What an optimal T2′ certificate looks like

Example 1: dichlorosilane, in 6-31G

Dichlorosilane (Cl₂H₂Si, SMILES Cl[SiH2]Cl, with its heavy atoms numbered from the left). Its nuclei are fixed at these points, in Å:
Cl1 −1.642 0 −0.403
Si 0 0 0.755
Cl3 1.642 0 −0.403
H4 0 −1.209 1.564
H5 0 1.209 1.564
We keep 20 electrons in 28 localized RHF/6-31G orbitals, and freeze 30 core electrons. Filled in Hartree–Fock: 1 = s(Cl1), 2 = p(Cl1), 3 = py(Cl1), 4 = σ(Cl1–Si), 5 = σ(Si–Cl3), 6 = σ(Si–H4), 7 = σ(Si–H5), 8 = s(Cl3), 9 = p(Cl3), 10 = py(Cl3). Empty: 11 = σ*(Cl1–Si), 12 = σ*(Si–Cl3), 13 = σ*(Si–H4), 14 = σ*(Si–H5). Outer (empty, and beyond the valence shells): 15–18 = s, px, py, pz on Cl1; 19–22 = s, px, py, pz on Si; 23–26 = s, px, py, pz on Cl3; 27 = s on H4; 28 = s on H5.

H is the Hamiltonian in these orbitals, defined by its integrals rounded to doubles, and E₀ is its lowest singlet energy, in this finite basis and not the continuum. Energies are in millihartree, measured from the Hartree–Fock energy, rounded to −1209.01492 hartree. Hartree–Fock means the solution that our iterations reach, which need not be the lowest. Bounds are proved, rounding errors included, and other numbers are only computed. The bounds are rounded outwards, and the windows between them come from the printed numbers. A solve can stop short of its optimum, usually by under 0.1 millihartree, so two solves of the same program can differ slightly.

A lower bound L comes from a semidefinite program that writes H − L as a sum of squares, plus terms that vanish at this electron number and spin. The P, Q and G conditions supply the squares O†O in which O is a sum of terms a_p a_q (P), of terms a†_p a†_q (Q), or of terms a†_p a_q and a constant (G). The T2′ condition supplies (C + u)†(C + u) + (C + v)(C + v)†, whose three-body parts cancel. Here C is a sum of cubic terms a†_p a_q a_r, and u and v are sums of single annihilators. We use the doublet part of T2′, in which C has spin ½ and is a sum of terms E_pq a_r, where E_pq = a†_p↑ a_q↑ + a†_p↓ a_q↓. The dual program minimizes the energy over one- and two-electron density matrices that give the vanishing terms a zero mean and no allowed square a negative one. No real state need have these relaxed density matrices. A square's mean is a quadratic form in its coefficients, so each condition says that this form's matrix has no negative eigenvalue. To write it, we normal-order the terms with respect to Hartree–Fock, and count distinct products of spin-orbital operators as orthonormal.

An upper bound comes from a trial state, for which we try two or more choices of orbitals and starting point, suggested by a rough solve with T2′, and keep the most promising. Apart from the bound, we compute the state's second-order perturbation correction, from a random sample of its terms if there are too many to sum. After the rough solve, each solve starts near the trial state's density matrices or from an earlier solution, so a relaxed value that hardly affects the lower bound can stay too close to the trial state's.

A selected-CI trial state of about 1 million determinants in localized orbitals gives E₀ ≤ −154.3, and second-order perturbation theory would lower its energy by 2.0. P, Q and G give E₀ ≥ −208.1, so the window between the bounds is 53.8 wide. Adding T2′ gives E₀ ≥ −157.5, a window of 3.2.

Where the energy is. The pair energy of two occupied orbitals is the mean of the terms of H that move an electron from each into the empty orbitals.
pair (a selection) | in the trial state | relaxed, with P, Q and G | relaxed, with T2′ too
1,1: s(Cl1), s(Cl1) | −4.0 | −6.4 | −4.1
1,2: s(Cl1), p(Cl1) | −4.9 | −6.9 | −5.1
2,3: p(Cl1), py(Cl1) | −5.6 | −6.7 | −5.8
2,4: p(Cl1), σ(Cl1–Si) | −6.4 | −8.3 | −6.6
3,4: py(Cl1), σ(Cl1–Si) | −6.1 | −7.8 | −6.3
4,4: σ(Cl1–Si), σ(Cl1–Si) | −7.5 | −9.8 | −7.6
6,6: σ(Si–H4), σ(Si–H4) | −16.4 | −20.1 | −16.6
6,7: σ(Si–H4), σ(Si–H5) | −2.5 | −4.9 | −2.6
8,10: s(Cl3), py(Cl3) | −4.8 | −6.8 | −5.0
9,9: p(Cl3), p(Cl3) | −3.9 | −5.1 | −4.0
10,10: py(Cl3), py(Cl3) | −3.8 | −4.9 | −3.9

Where the slack is. The certificate isn't unique, since a conserved quantity such as N̂ times an annihilator can be moved between C and u and v. We move all of those out of C, which makes its coefficients traceless. A block's weight is the sum of its squared coefficients, its rank counts its orthogonal squares that weigh over 1 millihartree, and its slack is the mean of its squares in the trial state. The slacks add up to the window, apart from rounding. A spin multiplet of squares counts once in the rank, and in full in the weight. With T2′, the ranks can depend on how many squares our solver starts with, and need not be what the optimum requires. With P, Q and G alone:
block | rank | weight | slack
singlet P | 154 | 7600 | 4.18
triplet P | 108 | 15000 | 4.98
singlet Q | 36 | 3300 | 4.71
triplet Q | 13 | 1000 | 1.42
singlet G | 186 | 24000 | 28.92
triplet G | 117 | 11000 | 9.45
With T2′:
block | rank | weight | slack
singlet P | 73 | 3800 | 0.05
triplet P | 50 | 2600 | 0.01
singlet Q | 8 | 570 | 0.04
triplet Q | 0 | under 1 | 0.00
singlet G | 22 | 1300 | 0.35
triplet G | 21 | 530 | 0.01
T2′ | 28 | 29000 | 2.63

Dressed annihilators. The Hartree–Fock state is annihilated by a_s if s is empty and by a†_s if s is filled. So call a_s the leading term of s, in u if s is empty and in v if it is filled. Let Z be the Gram matrix of the T2′ squares' coefficients, shared equally between the two spins, and let W be its block on the leading terms. Column s of Z W⁻¹ defines a square τ_s with the coefficient 1 on the leading term of s and 0 on the other leading terms. With no repulsion, W could be f − μ on the empty orbitals and μ − f on the filled ones, for the Fock matrix f and a Fermi level μ. The table compares them, for the valence orbitals and one outer orbital of each type. It then gives, in thousandths, the trial state's mean of the leading term's square alone (n_s or 1 − n_s, for one spin), its mean of τ_s, and the mean of τ_s at the relaxed density matrices of P, Q and G, where a negative value is a violation. We start the solver with each W_ss near |f_ss − μ|. We stop it once the bound has settled, so a W_ss that hardly affects the bound can still be well off its optimal value.
orbital (a selection) | f_ss | W_ss | leading term alone | τ_s | τ_s, relaxed
1 s(Cl1) | −886 | 583 | 5.8 | 0.17 | −4.3
2 p(Cl1) | −498 | 219 | 7.5 | 0.24 | −2.0
3 py(Cl1) | −495 | 214 | 7.0 | 0.20 | −1.7
4 σ(Cl1–Si) | −834 | 530 | 10.5 | 0.23 | −5.9
5 σ(Si–Cl3) | −834 | 530 | 10.5 | 0.23 | −5.9
6 σ(Si–H4) | −634 | 354 | 13.9 | 0.25 | −8.1
7 σ(Si–H5) | −634 | 354 | 13.9 | 0.25 | −8.1
8 s(Cl3) | −886 | 583 | 5.8 | 0.17 | −4.3
9 p(Cl3) | −498 | 219 | 7.5 | 0.24 | −2.0
10 py(Cl3) | −495 | 214 | 7.0 | 0.20 | −1.7
11 σ*(Cl1–Si) | 195 | 150 | 12.1 | 0.33 | −8.1
12 σ*(Si–Cl3) | 195 | 150 | 12.1 | 0.33 | −8.2
13 σ*(Si–H4) | 383 | 323 | 13.3 | 0.22 | −6.9
14 σ*(Si–H5) | 383 | 323 | 13.3 | 0.22 | −6.9
15 outer s(Cl1) | 749 | 693 | 3.2 | 0.07 | −1.3
16 outer px(Cl1) | 663 | 615 | 3.2 | 0.07 | −0.7
19 outer s(Si) | 336 | 324 | 1.0 | 0.08 | −0.4
20 outer px(Si) | 326 | 304 | 1.6 | 0.09 | −0.8
27 outer s(H4) | 1024 | 923 | 1.2 | 0.04 | −0.1

Off the diagonal:
orbitals (a selection) | f_st | W_st
1,4 (occupied) | −270 | 238
6,7 (occupied) | −76 | 68
5,7 (occupied) | −70 | 62
4,5 (occupied) | −48 | 42
14,28 (empty) | 336 | 281
15,19 (empty) | −115 | −112
21,27 (empty) | 95 | 91
11,15 (empty) | −89 | −79

Double excitations. If the state has the amplitude t on the excitation i↑ j↓ → a↑ b↓, then to first order τ_a needs the term −t E_bj a_i and τ_i the term t E_jb a_a, in order to vanish on it. First-order perturbation theory with the diagonal of f gives t = −(ai|bj)/Δ, where Δ = f_aa + f_bb − f_ii − f_jj. The trial state's counterpart is ⟨a†_a↑ a†_b↓ a_j↓ a_i↑⟩.
i,j → a,b (a selection) | (ai|bj) | Δ | first-order t | trial state | coefficient in τ_a | in τ_i
1,1 → 16,16: s(Cl1), s(Cl1) → outer px(Cl1), outer px(Cl1) | 31 | 3098 | −0.010 | −0.013 | 0.013 | −0.011
1,2 → 15,18: s(Cl1), p(Cl1) → outer s(Cl1), outer pz(Cl1) | −38 | 2798 | 0.014 | 0.016 | −0.016 | 0.013
1,3 → 15,17: s(Cl1), py(Cl1) → outer s(Cl1), outer py(Cl1) | 46 | 2803 | −0.016 | −0.019 | 0.019 | −0.015
1,4 → 11,11: s(Cl1), σ(Cl1–Si) → σ*(Cl1–Si), σ*(Cl1–Si) | −6 | 2110 | 0.003 | 0.014 | −0.016 | 0.016
2,2 → 15,15: p(Cl1), p(Cl1) → outer s(Cl1), outer s(Cl1) | 25 | 2494 | −0.010 | −0.013 | 0.013 | −0.011
4,1 → 11,15: σ(Cl1–Si), s(Cl1) → σ*(Cl1–Si), outer s(Cl1) | −31 | 2664 | 0.012 | 0.013 | −0.010 | 0.015
4,2 → 11,12: σ(Cl1–Si), p(Cl1) → σ*(Cl1–Si), σ*(Si–Cl3) | −25 | 1722 | 0.015 | 0.018 | −0.015 | 0.020
4,2 → 11,16: σ(Cl1–Si), p(Cl1) → σ*(Cl1–Si), outer px(Cl1) | −23 | 2190 | 0.011 | 0.011 | −0.010 | 0.012
5,5 → 12,12: σ(Si–Cl3), σ(Si–Cl3) → σ*(Si–Cl3), σ*(Si–Cl3) | 80 | 2058 | −0.039 | −0.052 | 0.043 | −0.054
5,9 → 12,26: σ(Si–Cl3), p(Cl3) → σ*(Si–Cl3), outer pz(Cl3) | 33 | 2192 | −0.015 | −0.016 | 0.014 | −0.016
5,10 → 12,25: σ(Si–Cl3), py(Cl3) → σ*(Si–Cl3), outer py(Cl3) | 41 | 2197 | −0.019 | −0.020 | 0.017 | −0.020
6,6 → 13,13: σ(Si–H4), σ(Si–H4) → σ*(Si–H4), σ*(Si–H4) | 126 | 2034 | −0.062 | −0.090 | 0.080 | −0.081
6,6 → 27,27: σ(Si–H4), σ(Si–H4) → outer s(H4), outer s(H4) | 72 | 3316 | −0.022 | −0.023 | 0.023 | −0.013
8,8 → 12,12: s(Cl3), s(Cl3) → σ*(Si–Cl3), σ*(Si–Cl3) | 30 | 2162 | −0.014 | −0.016 | 0.016 | −0.021
8,8 → 23,23: s(Cl3), s(Cl3) → outer s(Cl3), outer s(Cl3) | 48 | 3270 | −0.015 | −0.018 | 0.017 | −0.017
8,8 → 23,24: s(Cl3), s(Cl3) → outer s(Cl3), outer px(Cl3) | 26 | 3184 | −0.008 | −0.012 | 0.012 | −0.010
9,9 → 11,11: p(Cl3), p(Cl3) → σ*(Cl1–Si), σ*(Cl1–Si) | 14 | 1386 | −0.010 | −0.012 | 0.012 | −0.014
9,9 → 24,24: p(Cl3), p(Cl3) → outer px(Cl3), outer px(Cl3) | 28 | 2322 | −0.012 | −0.014 | 0.014 | −0.011
9,9 → 24,26: p(Cl3), p(Cl3) → outer px(Cl3), outer pz(Cl3) | 28 | 2324 | −0.012 | −0.014 | 0.015 | −0.010
9,9 → 26,26: p(Cl3), p(Cl3) → outer pz(Cl3), outer pz(Cl3) | 49 | 2326 | −0.021 | −0.025 | 0.025 | −0.018
9,10 → 24,25: p(Cl3), py(Cl3) → outer px(Cl3), outer py(Cl3) | 29 | 2329 | −0.012 | −0.014 | 0.014 | −0.010
10,9 → 25,26: py(Cl3), p(Cl3) → outer py(Cl3), outer pz(Cl3) | 42 | 2331 | −0.018 | −0.020 | 0.021 | −0.015
10,10 → 23,23: py(Cl3), py(Cl3) → outer s(Cl3), outer s(Cl3) | 25 | 2488 | −0.010 | −0.013 | 0.013 | −0.011
10,10 → 25,25: py(Cl3), py(Cl3) → outer py(Cl3), outer py(Cl3) | 69 | 2336 | −0.030 | −0.036 | 0.036 | −0.027

Other terms. These are the largest coefficients of E_pq a_r in some of the τ_s. Before each we give the integral (sr|pq), to which its product with a†_s contributes.

τ_5, led by σ(Si–Cl3):
p,q,r | (sr|pq) | coefficient
8,8,12: s(Cl3), s(Cl3), σ*(Si–Cl3) | −105 | 0.12
10,10,12: py(Cl3), py(Cl3), σ*(Si–Cl3) | −91 | 0.10
9,9,12: p(Cl3), p(Cl3), σ*(Si–Cl3) | −90 | 0.10
24,24,12: outer px(Cl3), outer px(Cl3), σ*(Si–Cl3) | −66 | 0.10
26,26,12: outer pz(Cl3), outer pz(Cl3), σ*(Si–Cl3) | −65 | 0.09
25,25,12: outer py(Cl3), outer py(Cl3), σ*(Si–Cl3) | −64 | 0.09
23,23,12: outer s(Cl3), outer s(Cl3), σ*(Si–Cl3) | −51 | 0.08
5,5,5: σ(Si–Cl3), σ(Si–Cl3), σ(Si–Cl3) | 588 | −0.07

τ_8, led by s(Cl3):
p,q,r | (sr|pq) | coefficient
8,8,8: s(Cl3), s(Cl3), s(Cl3) | 623 | −0.10
24,24,8: outer px(Cl3), outer px(Cl3), s(Cl3) | 408 | −0.08
26,26,8: outer pz(Cl3), outer pz(Cl3), s(Cl3) | 406 | −0.07
25,25,8: outer py(Cl3), outer py(Cl3), s(Cl3) | 406 | −0.07
23,23,8: outer s(Cl3), outer s(Cl3), s(Cl3) | 397 | −0.07
8,8,12: s(Cl3), s(Cl3), σ*(Si–Cl3) | 40 | −0.07
10,10,8: py(Cl3), py(Cl3), s(Cl3) | 507 | −0.06
23,24,8: outer s(Cl3), outer px(Cl3), s(Cl3) | 48 | −0.06

τ_12, led by σ*(Si–Cl3):
p,q,r | (sr|pq) | coefficient
8,8,8: s(Cl3), s(Cl3), s(Cl3) | 40 | 0.13
8,8,5: s(Cl3), s(Cl3), σ(Si–Cl3) | −105 | −0.11
9,9,5: p(Cl3), p(Cl3), σ(Si–Cl3) | −90 | −0.10
10,10,5: py(Cl3), py(Cl3), σ(Si–Cl3) | −91 | −0.10
1,1,2: s(Cl1), s(Cl1), p(Cl1) | −61 | −0.09
5,5,12: σ(Si–Cl3), σ(Si–Cl3), σ*(Si–Cl3) | 410 | 0.08
2,2,2: p(Cl1), p(Cl1), p(Cl1) | −52 | −0.08
24,24,8: outer px(Cl3), outer px(Cl3), s(Cl3) | 15 | 0.07

How the squares rebuild H. The term a†_s↑ a†_p↓ a_q↓ a_r↑ has the coefficient (sr|pq) in H. The T2′ squares supply it through products of a cubic term with a single operator from u or v, which can carry any of the four indices, and through products of two cubic terms. Up to rounding, the parts in each row add up to the integral.
integral (a selection) | value | single s | single r | single p | single q | two cubic terms | P | Q and G
(1,2|1,2) | 93 | 18 | 7 | 18 | 7 | −1 | 0 | 44
(1,3|1,3) | 94 | 20 | 8 | 20 | 8 | −2 | 0 | 40
(5,12|5,12) | 80 | 24 | 8 | 24 | 8 | 2 | 1 | 12
(6,13|6,13) | 126 | 28 | 29 | 28 | 29 | −6 | 11 | 7
(7,14|28,14) | −69 | −31 | −7 | −10 | −10 | 3 | −14 | 1
(7,28|14,28) | −74 | −12 | −30 | −1 | −24 | 3 | −10 | 0
(8,10|23,25) | 57 | 26 | 9 | 6 | 12 | 5 | 0 | 0
(14,28|14,28) | 90 | 2 | 13 | 2 | 13 | −1 | 61 | 0

Example 2: [H···H···SiH₃]⁻ with H1 1.17 Å from H2 and 1.58 Å from Si (singlet), in cc-pVDZ

The definitions and methods carry over from above, with every symbol now referring to this example.

The reacting complex [H···H···SiH₃]⁻, with H1 1.17 Å from H2 and 1.58 Å from Si, in a straight line. Its nuclei are fixed at these points, in Å:
H1 0 −1.429 0
H2 0 −2.599 0
Si 0 0.151 0
H4 −0.689 0.638 −1.193
H5 −0.689 0.638 1.193
H6 1.377 0.638 0
We keep 10 electrons in 38 localized RHF/cc-pVDZ orbitals, and freeze 10 core electrons. Filled in Hartree–Fock: 1 = σ(H1–H2), 2 = σ(H1–Si), 3 = σ(Si–H4), 4 = σ(Si–H5), 5 = σ(Si–H6). Empty: 6 = σ*(H2–H1–Si), 7 = σ*(Si–H4), 8 = σ*(Si–H5), 9 = σ*(Si–H6). Outer (empty, and beyond the valence shells): 10–13 = s, px, py, pz on H1; 14–17 = s, px, py, pz on H2; 18–26 = s, px, py, pz, dxy, dyz, dz², dxz, dx²−y² on Si; 27–30 = s, px, py, pz on H4; 31–34 = s, px, py, pz on H5; 35–38 = s, px, py, pz on H6.

Energies are in millihartree, measured from the Hartree–Fock energy, rounded to −291.67956 hartree.

A selected-CI trial state of about 1 million determinants in localized orbitals gives E₀ ≤ −190.6, and second-order perturbation theory would lower its energy by 2.1. P, Q and G give E₀ ≥ −233.8, so the window between the bounds is 43.2 wide. Adding T2′ gives E₀ ≥ −194.3, a window of 3.7.

Where the energy is.
pair (a selection) | in the trial state | relaxed, with P, Q and G | relaxed, with T2′ too
1,1: σ(H1–H2), σ(H1–H2) | −25.6 | −27.1 | −25.9
1,2: σ(H1–H2), σ(H1–Si) | −10.8 | −12.3 | −11.2
2,2: σ(H1–Si), σ(H1–Si) | −23.3 | −30.2 | −23.7
2,4: σ(H1–Si), σ(Si–H5) | −7.0 | −9.5 | −7.4
3,4: σ(Si–H4), σ(Si–H5) | −4.9 | −7.5 | −5.2
5,5: σ(Si–H6), σ(Si–H6) | −27.3 | −32.2 | −27.7

Where the slack is. With P, Q and G alone:
block | rank | weight | slack
singlet P | 558 | 50000 | 6.32
triplet P | 477 | 110000 | 5.09
singlet Q | 6 | 940 | 2.68
triplet Q | 0 | under 1 | 0.00
singlet G | 153 | 46000 | 20.63
triplet G | 105 | 26000 | 8.39
With T2′:
block | rank | weight | slack
singlet P | 160 | 17000 | 0.09
triplet P | 149 | 20000 | 0.02
singlet Q | 0 | under 1 | 0.00
triplet Q | 0 | under 1 | 0.00
singlet G | 21 | 2200 | 0.30
triplet G | 7 | 19 | 0.00
T2′ | 42 | 72000 | 3.15

Dressed annihilators.
orbital (a selection) | f_ss | W_ss | leading term alone | τ_s | τ_s, relaxed
1 σ(H1–H2) | −88 | 147 | 23.4 | 0.89 | 20.9
2 σ(H1–Si) | −274 | 285 | 27.6 | 0.68 | −7.6
3 σ(Si–H4) | −345 | 365 | 21.5 | 0.45 | −11.4
4 σ(Si–H5) | −345 | 365 | 21.5 | 0.45 | −11.4
5 σ(Si–H6) | −346 | 365 | 21.6 | 0.44 | −11.4
6 σ*(H2–H1–Si) | 726 | 316 | 18.9 | 0.37 | −8.0
7 σ*(Si–H4) | 600 | 201 | 12.6 | 0.37 | −0.6
8 σ*(Si–H5) | 600 | 201 | 12.6 | 0.37 | −0.6
9 σ*(Si–H6) | 600 | 201 | 12.6 | 0.36 | −0.6
10 outer s(H1) | 1022 | 636 | 1.9 | 0.06 | 0.0
11 outer px(H1) | 1912 | 1421 | 1.0 | 0.02 | −0.1
18 outer s(Si) | 792 | 433 | 1.4 | 0.06 | −0.2
19 outer px(Si) | 672 | 326 | 1.8 | 0.10 | 0.1
22 outer dxy(Si) | 1047 | 637 | 4.4 | 0.12 | −1.6

Off the diagonal:
orbitals (a selection) | f_st | W_st
1,2 (occupied) | −134 | 110
2,5 (occupied) | −75 | 63
3,5 (occupied) | −54 | 46
1,4 (occupied) | 14 | −9
12,16 (empty) | 471 | 437
12,26 (empty) | 294 | 280
22,36 (empty) | 273 | 264
9,35 (empty) | 241 | 188

Double excitations.
i,j → a,b (a selection) | (ai|bj) | Δ | first-order t | trial state | coefficient in τ_a | in τ_i
1,1 → 6,6: σ(H1–H2), σ(H1–H2) → σ*(H2–H1–Si), σ*(H2–H1–Si) | 77 | 1628 | −0.047 | −0.074 | 0.062 | −0.096
1,1 → 14,14: σ(H1–H2), σ(H1–H2) → outer s(H2), outer s(H2) | 99 | 2072 | −0.048 | −0.062 | 0.074 | −0.018
1,1 → 16,16: σ(H1–H2), σ(H1–H2) → outer py(H2), outer py(H2) | 90 | 4946 | −0.018 | −0.023 | 0.027 | −0.003
1,1 → 17,17: σ(H1–H2), σ(H1–H2) → outer pz(H2), outer pz(H2) | 106 | 3986 | −0.027 | −0.031 | 0.035 | −0.006
1,2 → 6,10: σ(H1–H2), σ(H1–Si) → σ*(H2–H1–Si), outer s(H1) | 22 | 2110 | −0.010 | −0.018 | 0.020 | −0.009
2,1 → 6,10: σ(H1–Si), σ(H1–H2) → σ*(H2–H1–Si), outer s(H1) | 20 | 2110 | −0.009 | −0.015 | 0.016 | −0.013
2,2 → 6,6: σ(H1–Si), σ(H1–Si) → σ*(H2–H1–Si), σ*(H2–H1–Si) | 101 | 2000 | −0.051 | −0.067 | 0.080 | −0.061
2,2 → 9,9: σ(H1–Si), σ(H1–Si) → σ*(Si–H6), σ*(Si–H6) | 22 | 1748 | −0.013 | −0.021 | 0.022 | −0.024
2,2 → 9,22: σ(H1–Si), σ(H1–Si) → σ*(Si–H6), outer dxy(Si) | −26 | 2195 | 0.012 | 0.020 | −0.020 | 0.021
2,2 → 23,23: σ(H1–Si), σ(H1–Si) → outer dyz(Si), outer dyz(Si) | 35 | 2642 | −0.013 | −0.022 | 0.023 | −0.020
3,3 → 7,7: σ(Si–H4), σ(Si–H4) → σ*(Si–H4), σ*(Si–H4) | 108 | 1890 | −0.057 | −0.076 | 0.076 | −0.069
3,3 → 30,30: σ(Si–H4), σ(Si–H4) → outer pz(H4), outer pz(H4) | 96 | 4908 | −0.020 | −0.024 | 0.029 | −0.015
4,4 → 31,34: σ(Si–H5), σ(Si–H5) → outer s(H5), outer pz(H5) | 26 | 3568 | −0.007 | −0.013 | 0.015 | −0.009
4,4 → 32,32: σ(Si–H5), σ(Si–H5) → outer px(H5), outer px(H5) | 99 | 4572 | −0.022 | −0.026 | 0.031 | −0.016
5,5 → 35,35: σ(Si–H6), σ(Si–H6) → outer s(H6), outer s(H6) | 54 | 2230 | −0.024 | −0.029 | 0.033 | −0.024
5,5 → 36,36: σ(Si–H6), σ(Si–H6) → outer px(H6), outer px(H6) | 95 | 5078 | −0.019 | −0.024 | 0.029 | −0.014
5,5 → 37,37: σ(Si–H6), σ(Si–H6) → outer py(H6), outer py(H6) | 99 | 4484 | −0.022 | −0.026 | 0.030 | −0.018
5,5 → 38,38: σ(Si–H6), σ(Si–H6) → outer pz(H6), outer pz(H6) | 100 | 4404 | −0.023 | −0.027 | 0.032 | −0.017

Other terms.

τ_1, led by σ(H1–H2):
p,q,r | (sr|pq) | coefficient
17,17,1: outer pz(H2), outer pz(H2), σ(H1–H2) | 591 | −0.62
15,15,1: outer px(H2), outer px(H2), σ(H1–H2) | 591 | −0.62
14,14,1: outer s(H2), outer s(H2), σ(H1–H2) | 466 | −0.57
16,16,1: outer py(H2), outer py(H2), σ(H1–H2) | 597 | −0.39
13,17,1: outer pz(H1), outer pz(H2), σ(H1–H2) | 5 | −0.34
11,15,1: outer px(H1), outer px(H2), σ(H1–H2) | 5 | −0.34
1,1,1: σ(H1–H2), σ(H1–H2), σ(H1–H2) | 508 | −0.33
12,16,1: outer py(H1), outer py(H2), σ(H1–H2) | −10 | 0.28

τ_2, led by σ(H1–Si):
p,q,r | (sr|pq) | coefficient
12,12,2: outer py(H1), outer py(H1), σ(H1–Si) | 559 | −0.20
17,17,1: outer pz(H2), outer pz(H2), σ(H1–H2) | 32 | 0.19
15,15,1: outer px(H2), outer px(H2), σ(H1–H2) | 32 | 0.19
13,13,2: outer pz(H1), outer pz(H1), σ(H1–Si) | 534 | −0.18
11,11,2: outer px(H1), outer px(H1), σ(H1–Si) | 534 | −0.18
11,11,6: outer px(H1), outer px(H1), σ*(H2–H1–Si) | −164 | 0.17
13,13,6: outer pz(H1), outer pz(H1), σ*(H2–H1–Si) | −164 | 0.17
16,16,6: outer py(H2), outer py(H2), σ*(H2–H1–Si) | −96 | 0.14

τ_7, led by σ*(Si–H4):
p,q,r | (sr|pq) | coefficient
28,28,3: outer px(H4), outer px(H4), σ(Si–H4) | −156 | −0.14
30,30,3: outer pz(H4), outer pz(H4), σ(Si–H4) | −153 | −0.12
28,3,28: outer px(H4), σ(Si–H4), outer px(H4) | −61 | −0.11
35,5,38: outer s(H6), σ(Si–H6), outer pz(H6) | 6 | 0.11
30,30,7: outer pz(H4), outer pz(H4), σ*(Si–H4) | 506 | 0.10
9,5,38: σ*(Si–H6), σ(Si–H6), outer pz(H6) | 14 | 0.09
29,29,3: outer py(H4), outer py(H4), σ(Si–H4) | −157 | −0.09
28,28,7: outer px(H4), outer px(H4), σ*(Si–H4) | 497 | 0.08

τ_14, led by outer s(H2):
p,q,r | (sr|pq) | coefficient
14,14,14: outer s(H2), outer s(H2), outer s(H2) | 486 | 0.08
16,6,14: outer py(H2), σ*(H2–H1–Si), outer s(H2) | −34 | −0.07
14,1,1: outer s(H2), σ(H1–H2), σ(H1–H2) | 99 | 0.07
16,1,14: outer py(H2), σ(H1–H2), outer s(H2) | 1 | −0.07
6,1,14: σ*(H2–H1–Si), σ(H1–H2), outer s(H2) | 102 | 0.06
16,1,12: outer py(H2), σ(H1–H2), outer py(H1) | −2 | 0.05
16,1,16: outer py(H2), σ(H1–H2), outer py(H2) | −56 | 0.05
16,14,1: outer py(H2), outer s(H2), σ(H1–H2) | 17 | 0.05

How the squares rebuild H.
integral (a selection) | value | single s | single r | single p | single q | two cubic terms | P | Q and G
(1,2|1,2) | 19 | 2 | 5 | 2 | 5 | 2 | 1 | 0
(1,2|6,2) | −39 | 0 | −10 | −12 | −11 | −4 | −1 | −2
(1,2|6,10) | 23 | 12 | 2 | 0 | 5 | 3 | 1 | 0
(1,2|6,12) | 17 | 0 | 2 | −1 | 1 | 13 | 0 | 1
(1,17|1,17) | 106 | 2 | 43 | 2 | 43 | 9 | 3 | 5
(2,5|37,5) | −14 | 1 | −2 | −8 | −3 | −1 | 0 | 0
(2,13|6,13) | −65 | −12 | −26 | 0 | −25 | 3 | −4 | 0
(4,8|4,8) | 108 | 25 | 20 | 25 | 20 | 7 | 9 | 3
(5,38|9,38) | −64 | −13 | −28 | 0 | −27 | 2 | 1 | 0
(6,11|6,11) | 74 | 1 | 28 | 1 | 28 | −4 | 21 | −1
(6,12|6,12) | 72 | 1 | 19 | 1 | 19 | −10 | 43 | −1

Example 3: H₂ beside nitroxyl, 1.95 Å apart (singlet), in 6-31G

The definitions and methods carry over from above, with every symbol now referring to this example.

H₂ beside nitroxyl, stacked in parallel 1.95 Å apart (atoms 1 to 2 are the first one's). Its nuclei are fixed at these points, in Å:
H1 0 −0.388 −1.733
H2 0 0.388 −1.733
N −0.157 0.557 0.217
O 0.044 −0.627 0.217
H5 0.743 1.12 0.217
We keep 14 electrons in 22 localized RHF/6-31G orbitals, and freeze 4 core electrons. Filled in Hartree–Fock: 1 = σ(H1–H2), 2 = sp(N), 3 = σ(N–O), 4 = π(N–O), 5 = σ(N–H5), 6 = sp(O), 7 = p(O). Empty: 8 = σ*(H1–H2), 9 = σ*(N–O), 10 = π*(N–O), 11 = σ*(N–H5). Outer (empty, and beyond the valence shells): 12 = s on H1; 13 = s on H2; 14–17 = s, px, py, pz on N; 18–21 = s, px, py, pz on O; 22 = s on H5.

Energies are in millihartree, measured from the Hartree–Fock energy, rounded to −130.79804 hartree.

A selected-CI trial state of about 1 million determinants in localized orbitals gives E₀ ≤ −287.8, and second-order perturbation theory would lower its energy by 0.48. P, Q and G give E₀ ≥ −355.9, so the window between the bounds is 68.1 wide. Adding T2′ gives E₀ ≥ −290.6, a window of 2.8.

Where the energy is.
pair (a selection) | in the trial state | relaxed, with P, Q and G | relaxed, with T2′ too
1,1: σ(H1–H2), σ(H1–H2) | −25.7 | −27.0 | −25.8
2,2: sp(N), sp(N) | −14.4 | −21.0 | −14.8
3,3: σ(N–O), σ(N–O) | −15.4 | −20.4 | −15.6
3,4: σ(N–O), π(N–O) | −32.7 | −35.7 | −32.9
4,4: π(N–O), π(N–O) | −39.8 | −40.4 | −39.8
5,5: σ(N–H5), σ(N–H5) | −21.3 | −27.2 | −21.5

Where the slack is. With P, Q and G alone:
block | rank | weight | slack
singlet P | 113 | 11000 | 5.51
triplet P | 81 | 21000 | 6.72
singlet Q | 20 | 2500 | 6.88
triplet Q | 6 | 860 | 2.73
singlet G | 112 | 26000 | 34.13
triplet G | 69 | 11000 | 12.04
With T2′:
block | rank | weight | slack
singlet P | 48 | 4100 | 0.03
triplet P | 31 | 2400 | 0.01
singlet Q | 3 | 390 | 0.06
triplet Q | 0 | under 1 | 0.00
singlet G | 16 | 2200 | 0.42
triplet G | 9 | 260 | 0.01
T2′ | 25 | 34000 | 2.17

Dressed annihilators. Here W is nearly singular, so in forming the τ_s we don't count the leading term of 10.
orbital (a selection) | f_ss | W_ss | leading term alone | τ_s | τ_s, relaxed
1 σ(H1–H2) | −596 | 304 | 16.9 | 0.10 | −0.6
2 sp(N) | −665 | 234 | 16.6 | 1.03 | 18.6
3 σ(N–O) | −1296 | 836 | 14.8 | 0.17 | −5.9
4 π(N–O) | −599 | 262 | 56.2 | 0.71 | −15.8
5 σ(N–H5) | −890 | 491 | 16.5 | 0.31 | 1.2
6 sp(O) | −983 | 532 | 9.1 | 0.23 | −6.2
7 p(O) | −573 | 135 | 13.2 | 0.93 | 34.9
8 σ*(H1–H2) | 540 | 452 | 14.1 | 0.06 | −2.3
9 σ*(N–O) | 687 | 526 | 17.0 | 0.20 | −8.2
10 π*(N–O) | 117 | 25 | 59.7 | – | –
11 σ*(N–H5) | 460 | 383 | 18.2 | 0.21 | −7.1
12 outer s(H1) | 967 | 897 | 1.3 | 0.02 | −0.2
14 outer s(N) | 1228 | 1113 | 3.4 | 0.04 | −0.7
15 outer px(N) | 988 | 889 | 4.5 | 0.05 | −0.8
18 outer s(O) | 1688 | 1525 | 3.8 | 0.03 | −0.8
19 outer px(O) | 1186 | 1049 | 7.5 | 0.06 | −1.3

Off the diagonal:
orbitals (a selection) | f_st | W_st
3,6 (occupied) | −327 | 290
2,5 (occupied) | −180 | 164
2,3 (occupied) | −154 | 139
2,7 (occupied) | 101 | −89
11,22 (empty) | 360 | 294
8,12 (empty) | −346 | −276
9,16 (empty) | 215 | 163
14,18 (empty) | −179 | −173

Double excitations.
i,j → a,b (a selection) | (ai|bj) | Δ | first-order t | trial state | coefficient in τ_a | in τ_i
1,1 → 8,8: σ(H1–H2), σ(H1–H2) → σ*(H1–H2), σ*(H1–H2) | 172 | 2272 | −0.076 | −0.114 | 0.108 | −0.078
1,1 → 12,12: σ(H1–H2), σ(H1–H2) → outer s(H1), outer s(H1) | 75 | 3126 | −0.024 | −0.027 | 0.030 | −0.021
1,1 → 13,13: σ(H1–H2), σ(H1–H2) → outer s(H2), outer s(H2) | 80 | 3110 | −0.026 | −0.029 | 0.032 | −0.023
2,2 → 10,10: sp(N), sp(N) → π*(N–O), π*(N–O) | 59 | 1564 | −0.038 | −0.057 | – | −0.121
2,2 → 11,11: sp(N), sp(N) → σ*(N–H5), σ*(N–H5) | 35 | 2250 | −0.016 | −0.023 | 0.024 | −0.029
2,2 → 14,15: sp(N), sp(N) → outer s(N), outer px(N) | −61 | 3546 | 0.017 | 0.023 | −0.025 | 0.002
2,2 → 15,15: sp(N), sp(N) → outer px(N), outer px(N) | 70 | 3306 | −0.021 | −0.028 | 0.029 | −0.007
2,7 → 10,10: sp(N), p(O) → π*(N–O), π*(N–O) | 2 | 1472 | −0.001 | −0.030 | – | −0.051
3,3 → 9,9: σ(N–O), σ(N–O) → σ*(N–O), σ*(N–O) | 203 | 3966 | −0.051 | −0.059 | 0.057 | −0.064
3,4 → 9,10: σ(N–O), π(N–O) → σ*(N–O), π*(N–O) | 155 | 2699 | −0.057 | −0.055 | 0.060 | −0.068
3,7 → 9,19: σ(N–O), p(O) → σ*(N–O), outer px(O) | 89 | 3742 | −0.024 | −0.023 | 0.022 | −0.025
4,4 → 10,10: π(N–O), π(N–O) → π*(N–O), π*(N–O) | 195 | 1432 | −0.136 | −0.183 | – | −0.188
4,7 → 10,19: π(N–O), p(O) → π*(N–O), outer px(O) | 75 | 2475 | −0.030 | −0.024 | – | −0.026
5,5 → 11,11: σ(N–H5), σ(N–H5) → σ*(N–H5), σ*(N–H5) | 175 | 2700 | −0.065 | −0.090 | 0.079 | −0.084
6,6 → 10,10: sp(O), sp(O) → π*(N–O), π*(N–O) | 63 | 2200 | −0.029 | −0.028 | – | −0.051
6,6 → 18,18: sp(O), sp(O) → outer s(O), outer s(O) | 99 | 5342 | −0.019 | −0.023 | 0.022 | −0.017
6,7 → 18,19: sp(O), p(O) → outer s(O), outer px(O) | 95 | 4430 | −0.021 | −0.024 | 0.024 | −0.014
7,7 → 10,10: p(O), p(O) → π*(N–O), π*(N–O) | 17 | 1380 | −0.012 | −0.026 | – | −0.068
7,7 → 19,19: p(O), p(O) → outer px(O), outer px(O) | 144 | 3518 | −0.041 | −0.046 | 0.047 | −0.010

Other terms.

τ_1, led by σ(H1–H2):
p,q,r | (sr|pq) | coefficient
8,8,1: σ*(H1–H2), σ*(H1–H2), σ(H1–H2) | 628 | −0.35
13,13,1: outer s(H2), outer s(H2), σ(H1–H2) | 501 | −0.28
12,12,1: outer s(H1), outer s(H1), σ(H1–H2) | 494 | −0.27
1,1,1: σ(H1–H2), σ(H1–H2), σ(H1–H2) | 649 | −0.26
8,1,8: σ*(H1–H2), σ(H1–H2), σ*(H1–H2) | 172 | −0.13
8,12,1: σ*(H1–H2), outer s(H1), σ(H1–H2) | −115 | 0.11
12,8,8: outer s(H1), σ*(H1–H2), σ*(H1–H2) | −49 | 0.11
8,13,1: σ*(H1–H2), outer s(H2), σ(H1–H2) | 112 | −0.11

τ_4, led by π(N–O):
p,q,r | (sr|pq) | coefficient
6,6,10: sp(O), sp(O), π*(N–O) | −215 | 0.26
2,2,10: sp(N), sp(N), π*(N–O) | 161 | −0.24
7,7,10: p(O), p(O), π*(N–O) | −178 | 0.23
21,21,10: outer pz(O), outer pz(O), π*(N–O) | −152 | 0.22
19,19,10: outer px(O), outer px(O), π*(N–O) | −132 | 0.20
4,10,10: π(N–O), π*(N–O), π*(N–O) | 195 | −0.19
17,17,10: outer pz(N), outer pz(N), π*(N–O) | 113 | −0.18
18,18,10: outer s(O), outer s(O), π*(N–O) | −122 | 0.18

τ_8, led by σ*(H1–H2):
p,q,r | (sr|pq) | coefficient
8,8,8: σ*(H1–H2), σ*(H1–H2), σ*(H1–H2) | 649 | 0.18
1,1,8: σ(H1–H2), σ(H1–H2), σ*(H1–H2) | 628 | 0.13
13,13,8: outer s(H2), outer s(H2), σ*(H1–H2) | 495 | 0.11
8,1,1: σ*(H1–H2), σ(H1–H2), σ(H1–H2) | 172 | 0.11
12,12,8: outer s(H1), outer s(H1), σ*(H1–H2) | 501 | 0.11
1,1,10: σ(H1–H2), σ(H1–H2), π*(N–O) | 0 | 0.07
12,12,10: outer s(H1), outer s(H1), π*(N–O) | 5 | 0.06
13,13,10: outer s(H2), outer s(H2), π*(N–O) | −5 | 0.06

τ_11, led by σ*(N–H5):
p,q,r | (sr|pq) | coefficient
5,5,11: σ(N–H5), σ(N–H5), σ*(N–H5) | 668 | 0.10
15,11,11: outer px(N), σ*(N–H5), σ*(N–H5) | −57 | −0.09
22,22,2: outer s(H5), outer s(H5), sp(N) | 38 | 0.09
22,22,7: outer s(H5), outer s(H5), p(O) | 34 | 0.08
11,5,5: σ*(N–H5), σ(N–H5), σ(N–H5) | 175 | 0.08
2,2,2: sp(N), sp(N), sp(N) | −27 | −0.08
5,5,2: σ(N–H5), σ(N–H5), sp(N) | 42 | 0.08
11,11,2: σ*(N–H5), σ*(N–H5), sp(N) | 33 | 0.07

How the squares rebuild H.
integral (a selection) | value | single s | single r | single p | single q | two cubic terms | P | Q and G
(3,7|9,7) | −35 | 0 | −4 | −23 | −3 | −3 | 0 | −3
(3,9|3,9) | 203 | 47 | 34 | 47 | 34 | 1 | 0 | 41
(4,6|4,6) | 71 | −2 | 30 | −2 | 30 | 0 | 0 | 15
(4,6|10,6) | −65 | 1 | −26 | −1 | −29 | −6 | 0 | −5
(4,6|18,21) | 66 | 23 | 14 | 26 | −3 | 6 | 0 | 1
(4,10|4,10) | 195 | 51 | 5 | 51 | 5 | 50 | 1 | 32
(4,10|21,10) | −84 | −14 | 0 | −33 | 0 | −17 | 1 | −21
(6,7|6,7) | 129 | 25 | 8 | 25 | 8 | 3 | 0 | 60
(6,7|18,19) | 88 | 37 | 13 | 4 | 19 | 14 | 0 | 0
(7,19|10,21) | −81 | −2 | −31 | 1 | −27 | −2 | 0 | −18
(8,12|8,12) | 86 | −1 | 31 | −1 | 31 | −8 | 34 | −1
(11,22|11,22) | 90 | −2 | −3 | −2 | −3 | −8 | 107 | 1